The electron repulsion of cis-nitrous acid from density matrices under an energy cap

cis-Nitrous acid, HONO, is a chain H–O–N–O′ with dihedral angle τ (0° is cis), with z pointing from O to N and H in the yz plane on the +y side. It has O–H = 0.99 Å, O–N = 1.37 Å, O′–N = 1.18 Å, ∠HON = 106°, ∠O′NO = 114° and τ = 0°. Ĥ is the Coulomb Hamiltonian of 8 electrons (16 more are frozen) in 8 orbitals: 1a″² 9a′² 2a″² 10a′² of Hartree–Fock (RHF) in cc-pVDZ, and the 4 virtual combinations closest to the STO-3G space. Its rounded integrals define a finite-basis problem, not the continuum one. Energies are in mEh, with totals counted from E(RHF) = −204.660 Eh. The Fock levels are 1a″ −690 (38% on N), 9a′ −604 (51% on O), 2a″ −526 (63% on O), 10a′ −466 (52% on O′), 3a″ 151 (58% on N), 11a′ 451 (39% on N), 12a′ 497 (42% on H) and 13a′ 781 (52% on N). Percentages are uncertified weights of orbitals on atoms and, below, of vectors in excitations i → a of the RHF determinant (only the largest are listed).

ψ is the lowest of 900 ¹A′ states (in Cs), and A is the electron repulsion, Σ1/r_ij over pairs of the 8 active electrons (in Eh). Operators are projected on these states. Enclose ⟨A⟩ in ψ by semidefinite programs over the 583 elements of the one- and two-electron density matrices, given the electron number N, the spin S and an upper bound U on the energy. Bounds are rounded outwards. Widths are taken from the printed bounds; other table entries, intermediate steps and diagnostics use unrounded values.

On the ¹A′ states, verified factorizations give A₋ = 10.86 ≤ A ≤ A₊ = 16.37. Every state has ⟨O†O⟩ ≥ 0 for O ~ aa (D), a†a† (Q) and a†a (G), and ⟨O†O + OO†⟩ ≥ 0 for aaa (T1) and a†aa (T2). For O ~ a†a that keep its spin and spatial symmetry, the eigenstate ψ also obeys 13 Brillouin equations ⟨[Ĥ, O]⟩ = 0 (B) and, being the lowest, stability, ⟨[O†, [Ĥ, O]]⟩ ≥ 0 (St). So ⟨A⟩ lies between the extremes of A over all density matrices that pass these tests and have ⟨Ĥ⟩ ≤ U; no gap is needed. With U = −70.56, from full CI, verified dual solutions give these intervals, whose widths are in units of 0.0967, the distance from RHF's 11.8173 to the uncertified true 11.7206:
conditions | largest block | seconds | energy ≥ | ⟨A⟩ | width
D and occupations ≤ 2 | 21 | 0.95 | −3253 | [6.81, 12.12] | 55
DQ | 21 | 1.2 | −1277 | [8.55, 11.99] | 36
DQG | 34 | 2.9 | −81 | [11.58, 11.81] | 2.4
DQG + B | 34 | 3.0 | −81 | [11.650, 11.742] | 0.95
DQG + T1 + T2 | 260 | 110 | −71.01 | [11.697, 11.741] | 0.46
DQG + T1 + T2 + B | 260 | 110 | −71.01 | [11.711, 11.727] | 0.17

B removes 60% of the DQG width. It cannot raise the energy bound, since the relaxed set is closed under orbital rotations. T1 and T2 take the distance from that bound to U from 10.44 to 0.45, for which a square-root law predicts a width of 0.23×√(0.45/10.44) ≈ 0.048; it is 0.044. Keeping occupations between 0 and 2, DQG + B gives [11.62, 11.75] without D, [11.60, 11.75] without Q and [8.55, 11.80] without G.

On states of this N and S, with the squares O†O sorted by O's spin, the DQG certificates read, with rounded multipliers, A − 11.58 ⪰ 0.00524(U − Ĥ) + squares, whose mean in ψ includes 55% from singlet G, 19% from triplet G and 12% from singlet Q; and 11.81 − A ⪰ 0.00521(U − Ĥ) + squares, whose mean in ψ includes 53% from singlet G, 22% from triplet G and 12% from singlet D. DQG's extreme one-electron density matrices (uncertified) differ most in:
element | at the minimum | in ψ | at the maximum
9a′–12a′ | −0.109 | 0.003 | 0.108
10a′–12a′ | −0.044 | 0.031 | 0.122
9a′–11a′ | 0.066 | 0.006 | −0.036
3a″ | 0.122 | 0.091 | 0.080
The minimum has |⟨[Ĥ, O]⟩| = 180 for the rotation of 9a′ into 12a′, and a violated doublet T2 condition, led by a†(2a″) a(2a″) a(3a″). The maximum has |⟨[Ĥ, O]⟩| = 180 for the rotation of 9a′ into 12a′, and a violated doublet T2 condition, led by a†(1a″) a(1a″) a(3a″).

Looser caps give these intervals, beside the extremes over genuine states under the same cap:
cap U | all ¹A′ states (uncertified) | DQG | DQG + B | DQG + B + St
none | – | [10.82, 16.39] | [10.94, 16.36] | [11.08, 13.33]
0 (RHF) | [11.45, 12.00] | [11.39, 12.01] | [11.55, 11.84] | [11.55, 11.84]
−67.6 (CISD) | [11.66, 11.78] | [11.57, 11.82] | [11.64, 11.75] | [11.64, 11.75]
−70.56 (full CI) | [11.7176, 11.7236] | [11.58, 11.81] | [11.650, 11.742] | [11.650, 11.742]

Under the RHF cap, DQG + B gives a narrower interval than perfect knowledge of which density matrices belong to states would. With no cap, B and St leave 40% of DQG's interval, and B alone 97%. The RHF value, 11.8173, is first excluded by DQG, and DQG + T1 + T2 + B proves that correlation in this space lowers ⟨A⟩ by 0.090 to 0.107 Eh.